Bounds on the pair-binding energy of a six-site piece of the triangular lattice in the attractive Hubbard model

The sites, with one orbital each, lie on a triangular grid:

 1   2   3
   4   5   6

The nine nearest-neighbour bonds are 1–2–3, 4–5–6, 1–4, 2–4, 2–5, 3–5 and 3–6. The Hamiltonian is H = −t Σ hᵢⱼ + U Σ nᵢ↑nᵢ↓, where hᵢⱼ = Σσ (c†ᵢσ cⱼσ + h.c.) hops along a bond. Here t = 1 and U = −8, so energies are in units of t.

E(N) is the lowest energy of this finite lattice model with N electrons and any spin. We bound Δ = E(8) + E(6) − 2E(7).

Bounds are rounded outwards (lower ones down, upper ones up). Differences and percentages come from the printed numbers.

The one-electron levels are −3.1819, −1.2470, 0.4450, 0.5936, 1.5884 and 1.8019, so seven free electrons leave an open shell, with one in the orbital at 0.5936. Site by site, the frontier orbital is (0.64, −0.29, −0.08, −0.08, −0.29, 0.64) at 0.5936.

energy | N = 6 | N = 7 | N = 8 | second difference
free electrons | −7.9678 | −7.3742 | −6.7806 | 0.0000
least interaction energy | −24 | −24 | −32 | −8
best determinant found (upper bounds) | −25.705 | −27.210 | −33.467 | −4.752
numerical eigenvector (upper bounds) | −26.591 | −27.861 | −34.087 | −4.956

The numerical eigenvectors have spins 0, 1/2 and 0. To prove Δ < 0, a lower bound on E(7) must exceed the mean of its neighbours' upper bounds, −30.339. For each N we minimize ⟨H⟩ over moments for which ⟨A†B⟩ is a positive semidefinite matrix and ⟨A†(Σnᵢ − N)⟩ = 0, averaging over the symmetry (1↔6, 2↔5, 3↔4), and verify the dual solution in interval arithmetic. For N = 7 every multiplet has a member with total Sᶻ = ½, so that is fixed too. At odd N, operators that lead to an impossible sector are set to annihilate the state. Rung 0 draws A and B from 1, cᵢσ, nᵢ, nᵢ↑nᵢ↓, cᵢ↑cᵢ↓ and the spins Sᵢ, and each later rung adds a family, all together with adjoints, spin-rotated images and i ↔ j.

rung | added | most moments | seconds | E(6) ≥ | E(7) ≥ | E(8) ≥ | Δ ≥ | Δ ≤
0 | – | 117 | 0.1 | −31.968 | −31.375 | −38.781 | −15.027 | 2.072
1 | nᵢ↓cᵢ↑ on the 6 sites | 165 | 0.1 | −27.452 | −29.129 | −34.658 | −6.388 | −2.420
2 | c†ⱼ↓cᵢ↑cᵢ↓ on the 9 bonds | 421 | 0.4 | −27.207 | −28.773 | −34.509 | −5.994 | −3.132
3 | nᵢcⱼ↑ on the 9 bonds | 761 | 1.0 | −26.722 | −28.320 | −34.166 | −5.166 | −4.038
4 | c†ᵢσ cⱼσ′ and cᵢσ cⱼσ′ on the 9 bonds | 1021 | 2.0 | −26.721 | −28.311 | −34.163 | −5.162 | −4.056
5 | c†ₖ↓cᵢ↑cᵢ↓ on the 5 pairs i, k two bonds apart | 1225 | 3.0 | −26.684 | −28.225 | −34.136 | −5.098 | −4.228
6 | nᵢcₖ↑ on the 5 pairs i, k two bonds apart | 1337 | 3.2 | −26.661 | −28.165 | −34.119 | −5.058 | −4.348
7 | Sᶻᵢcⱼ↑ + S⁻ᵢcⱼ↓ on the 9 bonds | 1931 | 7.3 | −26.650 | −28.110 | −34.108 | −5.036 | −4.458

Rung 1 is the first to prove Δ < 0, so no chemical potential makes N = 7 the ground state. Moving one electron between two separate copies that hold 7 each lowers their total energy by 4.458 to 5.036. The last brackets on the three energies are 0.059, 0.249 and 0.021 wide, which makes that on Δ 0.578 wide, or 12% of the trial states' |Δ|.

Rung 7 gives these bounds when it is told less about the sector. With only the mean number fixed, it admits an equal mixture of 6 and 8 electrons, so no list of operators could prove Δ < 0.

rung 7 with | E(6) ≥ | E(7) ≥ | E(8) ≥ | Δ ≥ | Δ ≤
no condition on Sᶻ | −26.650 | −30.413 | −34.108 | −5.036 | 0.148
only ⟨Σnᵢ⟩ = N | −26.655 | −30.423 | −34.113 | −5.046 | 0.168

These are some of the last rung's uncertified moments, with the symmetry-averaged trial states' in brackets.

moment | N = 6 | N = 7 | N = 8
⟨n₁⟩ | 1.233 (1.261) | 1.452 (1.813) | 1.728 (1.752)
⟨n₂⟩ | 0.829 (0.829) | 0.906 (0.595) | 0.903 (0.883)
⟨n₃⟩ | 0.938 (0.910) | 1.142 (1.093) | 1.369 (1.365)
Σ⟨nᵢ↑nᵢ↓⟩ | 2.730 (2.734) | 2.875 (2.858) | 3.793 (3.794)

Around other electron numbers, rung 7 gives:

N | E(N) ≥ | E(N) ≤ | Δ ≥ | trial Δ | Δ ≤
3 | −12.391 | −12.386 | – | – | –
4 | −18.787 | −18.762 | 4.529 | 4.746 | 4.796
5 | −20.604 | −20.392 | −4.653 | −4.569 | −4.145
6 | −26.650 | −26.591 | 4.468 | 4.929 | 5.047
7 | −28.110 | −27.861 | −5.036 | −4.956 | −4.458
8 | −34.108 | −34.087 | 4.968 | 5.255 | 5.297
9 | −35.096 | −35.058 | −5.172 | −5.150 | −5.074
10 | −41.180 | −41.179 | – | – | –